Relaxation rate of a kinetically constrained three-state chain

In equilibrium the sites of an infinite chain independently hold 0, 1 or 2, with probabilities 1/3, 1/3 and 1/3. Site i is redrawn at rate 1 in the surroundings 0·0, 0·1, 0·2, 1·0, 1·1, 2·1, 2·2 and at rate 2 in the surroundings 2·0 (the dot is site i), and is frozen otherwise. Bound the generator's gap Δ.

All bounds are rounded outwards (lower ones down, upper ones up). The percentage width comes from the printed bounds, as does the percentage after “at least”, which is rounded down.

Minus the generator is H = Σhᵢ, where hᵢ = g(1 − average over site i), and the rate g depends on the context, which is written with a dot for that site. A site with 1 on its right is always mobile, so that string can spread to free any site, and only constants are invariant.

On 2 free sites (in parentheses) between fixed ones, the slowest blocks of H are
0(00,01,02,10,11,12,20,21,22)2 (and 1 more with this spectrum): [[4,−1,−1,−1,0,0,−1,0,0], [−1,4,−1,0,−1,0,0,−1,0], [−1,−1,4,0,0,−1,0,0,−1], [−1,0,0,2,0,0,−1,0,0], [0,−1,0,0,2,0,0,−1,0], [0,0,−1,0,0,2,0,0,−1], [−1,0,0,−1,0,0,4,−1,−1], [0,−1,0,0,−1,0,−1,4,−1], [0,0,−1,0,0,−1,−1,−1,4]]/3, characteristic polynomial x(x − 1)²(x − 2)²(3x² − 6x + 2)², eigenvalues 0, (3 − √3)/3 (×2), 1 (×2), (3 + √3)/3 (×2), 2 (×2)
1(00,01,02,10,11,12,20,21,22)0 (and 1 more with this spectrum): [[4,−1,−1,−1,0,0,−1,0,0], [−1,4,−1,0,−1,0,0,−1,0], [−1,−1,2,0,0,0,0,0,0], [−1,0,0,4,−1,−1,−1,0,0], [0,−1,0,−1,4,−1,0,−1,0], [0,0,0,−1,−1,2,0,0,0], [−1,0,0,−1,0,0,6,−2,−2], [0,−1,0,0,−1,0,−2,6,−2], [0,0,0,0,0,0,−2,−2,4]]/3, characteristic polynomial x(x − 2)(3x² − 6x + 2)(3x² − 12x + 10)(9x³ − 36x² + 40x − 12), eigenvalues 0, (3 − √3)/3, 0.489, 1.16, (6 − √6)/3, …

A short certificate, checked exactly, is M = 0.5{h₁,h₂} + 0.5{h₂,h₃} + {h₁,h₃} + ΣᵢΣ_P aᵢ(P) g(P) Pᵢ ≥ 0, where h = Σg(P) P, with one projector P for each context:
context | g | a₁, a₂, a₃ | g − Σa
0·0 | 1 | 0.32, 0.2, 0.2 | 0.28
0·1 | 1 | 0.3, 0.25, 0.17 | 0.28
0·2 | 1 | −0.17, 0.45, 0.44 | 0.28
1·0 | 1 | 0.4, 0.5, −0.18 | 0.28
1·1 | 1 | 0.3, 0.53, −0.11 | 0.28
2·0 | 2 | 0.45, 0.55, 0.72 | 0.28
2·1 | 1 | 0.3, 0.12, 0.3 | 0.28
2·2 | 1 | −0.17, 0.56, 0.33 | 0.28
The anticommutators have total weight 1 at each distance up to 2, as in H², and farther terms commute and have products ≥ 0. So the translates of M add up to at most H² − 0.28H, and Δ ≥ 0.28.

Upper bounds. A test function Σₓe^(ikx)uₓ gives Δ ≤ f/S, its Dirichlet form over its variance, per site. Below, [w] is 1 where the string w occurs and 0 elsewhere. For u = [12] at k = π, f sums probability × rate × |change|² over one direction of each move that contributes: 0(1→0)2 1/27 × 1/3 × 1; 0(2→1)2 1/27 × 1/3 × 1; 1(2→0)0 1/27 × 1/3 × 1; 1(2→0)1 1/27 × 1/3 × 1; 1(2→1)0 1/27 × 1/3 × 1; 1(2→1)1 1/27 × 1/3 × 1; 2(1→0)2 1/27 × 1/3 × 1; 2(2→1)2 1/27 × 1/3 × 1. S is the Fourier sum of the covariances at all distances. The best few distinct bounds from each length of string, with k the best multiple of π/2 or π/3 for each u:
u | mean | covariance at distance 0, 1, … | k | S | f | Δ ≤
[0] | 1/3 | 2/9 | 0 | 2/9 | 2/9 | 1
[11] | 1/9 | 8/81, 2/81 | 0 | 4/27 | 14/81 | 7/6
[12] | 1/9 | 8/81, −1/81 | π | 10/81 | 8/81 | 4/5
[112] | 1/27 | 26/729, −1/729, −1/729 | π | 26/729 | 28/729 | 14/13
[122] | 1/27 | 26/729, −1/729, −1/729 | π | 26/729 | 34/729 | 17/13
Optimizing u on 1, 2, 3, 4, 5 sites (2, 6, 18, 54, 162 parameters, 0.09 s) gives Δ ≤ 1, 0.722, 0.574, 0.5555, 0.5546 at k = 0, π, π, π, π.

Lower bounds. Let εₘ be the least nonzero level of m consecutive terms with the worst fixed boundary. Terms more than 1 apart commute, so their products are ≥ 0, and ‖h‖ ≤ 2. Squaring the block and adding its translates, as Knabe did, then gives Δ ≥ (mεₘ − 2)/(m − 1), which no length below makes positive. More flexibly, a semidefinite program makes Σᵢⱼhᵢhⱼ/(m − |i − j|) − γΣhᵢ/m + Y⊗1 − 1⊗Y ≥ 0 on the block, where Y acts on the excited states of m − 1 terms, within each class of strings that they connect. Over all translates Y cancels and only distant products are missing, so H² ≥ γH and Δ ≥ γ.
m | largest matrix | εₘ ≥ | that boundary | unknowns in Y | γ | seconds
2 | 9 | 0.4226 | 0…2 | 24 | 0.135 | 0.04
3 | 27 | 0.2240 | 1…2 | 316 | 0.483 | 0.09
4 | 81 | 0.2752 | 1…2 | 3159 | 0.5529 | 7
5 | 243 | 0.2824 | 1…2 | – | not run | 0.3

What mattered at m = 3. Each version of that inequality is limited by a worst block state (uncertified), whose products at distance 0, 1, … add up to about the best γ, in units of its energy. With Y = 0 it has 25, 50, 25% of its energy on successive terms, whereas Y forces equal shares.
version | % of its energy in the leading contexts | products by distance | γ
Y = 0 | 2·2: 26, 1·1: 25, 1·0: 21, 0·2: 21, the rest: 7 | 1.017, −1.187, ≈0 | none
no products beyond distance 1 | 1·0: 20, 1·1: 20, 0·2: 17, 2·2: 17, the rest: 26 | 1.047, −0.773 | 0.274
full | 0·2: 19, 1·0: 19, 1·1: 18, 2·2: 15, the rest: 29 | 1.050, −0.682, 0.116 | 0.483

So 0.5529 ≤ Δ ≤ 0.5546, a width of 0.31% of the upper bound. The level ε₅ ≤ 0.2825, with 2, 5, 25, 47, 21% of its energy on successive terms, lies at least 48% below Δ: the ends put it inside the bulk gap.